Weighted cluster bounds for the Hubbard model on the stacked honeycomb lattice at n = 1

Spin-½ electrons move on an infinite three-dimensional lattice with sites A and B in each cell. Each cell's bonds, with the far end's cell offset in brackets, are of two types:
  α: A–B, B–A(1,0,0), B–A(0,1,0)
  β (between layers): A–A(0,0,1), B–B(0,0,1)
Each site has five bonds.

  H = −Σ_bonds t T_ij + Σ_sites (U/2) q_i²,

with T_ij = Σ_σ (c†_iσ c_jσ + h.c.) and q_i = n_i − 1. Here t = 1 and U = 8. There is n = 1 electron per site, and e is the ground-state energy per site. How well do clusters of 2 to 8 sites, and stars, bound e from below?

Bounds are rounded outwards (lower ones down, upper ones up), and levels are rounded down unless marked “about”; a tiny safety margin can shift even round values. Unless stated otherwise, gaps and percentages come from the printed numbers.

Single bonds. Sharing each site's terms equally among its bonds writes H as a sum of two-site operators h.
  α, 3 per cell: h = −T_12 + 0.8(q_1² + q_2²). Its covalent and even ionic singlets form [[0, −2], [−2, 1.6]]. With N = 0 to 4 electrons the lowest levels are 1.6, −0.2, 0.8 − 0.4√29 ≥ −1.3541, −0.2 and 1.6.
  β, 2 per cell: the same h as α.
The minima add, so e ≥ [3 × (−1.3541) + 2 × (−1.3541)]/2 ≥ −3.3853.

Stars. Give each site its own terms and half of each of its bonds. Its neighbours then enter through a single orbital 2, with hopping ½√(Σt²).
  Σt² = 5 × 1², so h = −√1.25 T_12 + 4 q_1², with lowest levels 4, 2 − 0.5√21 ≥ −0.2913, −1, 2 − 0.5√21 ≥ −0.2913 and 4 for N = 0 to 4.
So e ≥ 2 × (−1.0000)/2 = −1.0000.

Upper bounds come from trial states. Uncorrelated sites, filled at random so as to minimize just the on-site terms, have energy 0. A Hartree–Fock state in a doubled cell (local spins up to 0.44, hardly any net spin) gives e ≤ −0.5716. Separate rods holding 7/10 of the bonds, in matrix-product states of bond dimension 50, give e ≤ −0.4513. A gap is the distance from a lower bound to −0.5716, relative to the energy 0.5716 gained over the uncorrelated sites.

Anderson's clusters. Averaging a ground state over the lattice's symmetries keeps its energy and gives equivalent terms equal means. All sites are equivalent. So if a cluster operator h has the same total coefficient, for each type of term, as one cell of H, then 2e = ⟨h⟩, which is at least the lowest level λ of h over all sectors of particle number and Sᶻ. Particle–hole symmetry makes a chemical potential unnecessary. A cluster's means refer to the lowest state of h, or to a mixture if there are several. The table gives the lower bound on e when each total is shared equally, and when the shares are optimized. Sites are named by position, so B100 is site B of cell (1,0,0).
row | sites | shape | bonds | largest sector | equal weights | optimized | gap | seconds
(a) | A000 B000 A001 | path | 1α 1β | 9 | −2.3193 | −2.0882 | 265% | <0.1
(b) | A000 B000 A001 B001 | 4-ring | 2α 2β | 36 | −1.6725 | −1.6725 | 193% | <0.1
(c) | A000 A001 B001 A002 | star | 1α 2β | 36 | −2.3569 | −1.8429 | 222% | <0.1
(d) | A000 B000 A001 B001 A002 | 4-ring, one dangling site | 2α 3β | 100 | −1.8894 | −1.6633 | 191% | 0.2
(e) | B000 A001 B001 B002 A011 | star | 2α 2β | 100 | −1.6504 | −1.2314 | 115% | 0.1
(f) | A000 B000 A001 B001 A002 B002 | two 4-rings | 3α 4β | 400 | −1.6497 | −1.6385 | 187% | 0.2
(g) | B000 A001 B001 B002 A011 A101 | star | 3α 2β | 400 | −1.4516 | −1.0001 | 75% | 0.6
(h) | A000 B000 A001 B001 A002 B002 A011 | two 4-rings, one dangling site | 4α 4β | 1225 | −1.4626 | −1.1873 | 108% | 2
(i) | A000 B000 A001 B001 B002 A011 A101 | 4-ring, three dangling sites | 4α 3β | 1225 | −1.3867 | −0.9945 | 74% | 2
(j) | A000 B000 A001 B001 A010 A011 A100 A101 | three 4-rings | 6α 4β | 4900 | −1.2917 | −1.0817 | 89% | 3
(k) | A000 B000 A001 B001 A002 B002 A011 A101 | two 4-rings, two dangling sites | 5α 4β | 4900 | −1.3465 | −0.9818 | 72% | 5
With equal weights (c), (d) and (h) each lose to some smaller cluster. Optimized, (e) with 5 sites beats every equal-weight row. At equal size, optimized (e) beats (d), (g) beats (f), (i) beats (h) and (k) beats (j) despite having fewer bonds.

Number the sites as listed, from 1. Row (a) has bonds α 12, β 13. Its optimized weights round to
  h = −3 T_12 − 2 T_13 + 6.45 q_1² + 1.76 q_2² − 0.21 q_3².
With 0, 1, 2, … electrons the lowest levels are about 8.00, −0.30, −4.178, −4.176, −4.178, −0.30, 8.00. The proved minimum gives e ≥ −4.1784/2 = −2.0892. A separate certificate, not shown, has less rounded coefficients, and its own minimum over all particle numbers gives −2.0882.

Row (e) has bonds α 23 35, β 13 34. Its optimized weights round to
  h = −3(T_23 + T_35)/2 − 2(T_13 + T_34)/2 + 0.67(q_2² + q_5²)/2 + 7.33 q_3².
The levels are about 8.00, −0.15, −2.17, −2.40, −2.463, −2.463, −2.463, −2.40, −2.17, −0.15, 8.00. The proved minimum gives e ≥ −2.4627/2 ≥ −1.2314.

Row (g) has bonds α 23 35 36, β 13 34. Its optimized weights round to
  h = −3(T_23 + T_35 + T_36)/3 − 2(T_13 + T_34)/2 + 8 q_3².
The levels are about 8.00, −0.58, −2.000, −2.000, −2.000, −2.000, −2.000, −2.000, −2.000, −2.000, −2.000, −0.58, 8.00. The proved minimum gives e ≥ −2.0001/2 ≥ −1.0001.

Row (k) has bonds α 12 34 47 48 56, β 13 24 35 46. In its certificate, h is the sum over rows of the coefficient times the average of the operators.
operators | equal share | mean at equal shares (uncertified) | optimized coefficient, rounded
T_ij on α bonds, total −3:
  T_12, T_56 | 2/5 | 1.25 | −0.09
  T_34 | 1/5 | 0.53 | −1.1
  T_47, T_48 | 2/5 | 1.02 | −1.81
T_ij on β bonds, total −2:
  T_13, T_35 | 1/2 | 0.74 | −0.17
  T_24, T_46 | 1/2 | 0.50 | −1.83
q_i², total 8:
  q_1², q_5² | 1/4 | 0.22 | 0.02
  q_2², q_6² | 1/4 | 0.19 | 0.45
  q_3² | 1/8 | 0.19 | 0.67
  q_4² | 1/8 | 0.30 | 6.62
  q_7², q_8² | 1/4 | 0.14 | 0.24
The levels are about 8.00, 0.73, −1.03, −1.45, −1.65, −1.79, −1.89, −1.939, −1.964, −1.939, −1.89, −1.79, −1.65, −1.45, −1.03, 0.73, 8.00. The proved minimum gives e ≥ −1.9637/2 ≥ −0.9819. A separate certificate with less rounded coefficients gives −0.9818. Equal weights let ⟨T_12⟩ exceed ⟨T_34⟩ by 0.72, and the optimum brings both to about 0.71.

Reweighting (k) gains 0.3647, or 47% of its gap at equal weights. By the unrounded bounds of separate runs, reweighting only q_i² gives 28% of that gain and only T_ij gives 20%.

The gap 0.4102 of (k) splits among the terms of H by the difference of their uncertified means:
term | coefficient per site | mean in the bound | in the best trial state | part of the gap
T_ij on α bonds | −1.5 | 0.707 | 0.428 | 0.419
T_ij on β bonds | −1 | 0.670 | 0.415 | 0.255
q_i² | 4 | 0.187 | 0.121 | −0.264

Result: −0.9818 ≤ e ≤ −0.5716, a gap of 72%. The lower bound comes from the separate certificate for row (k).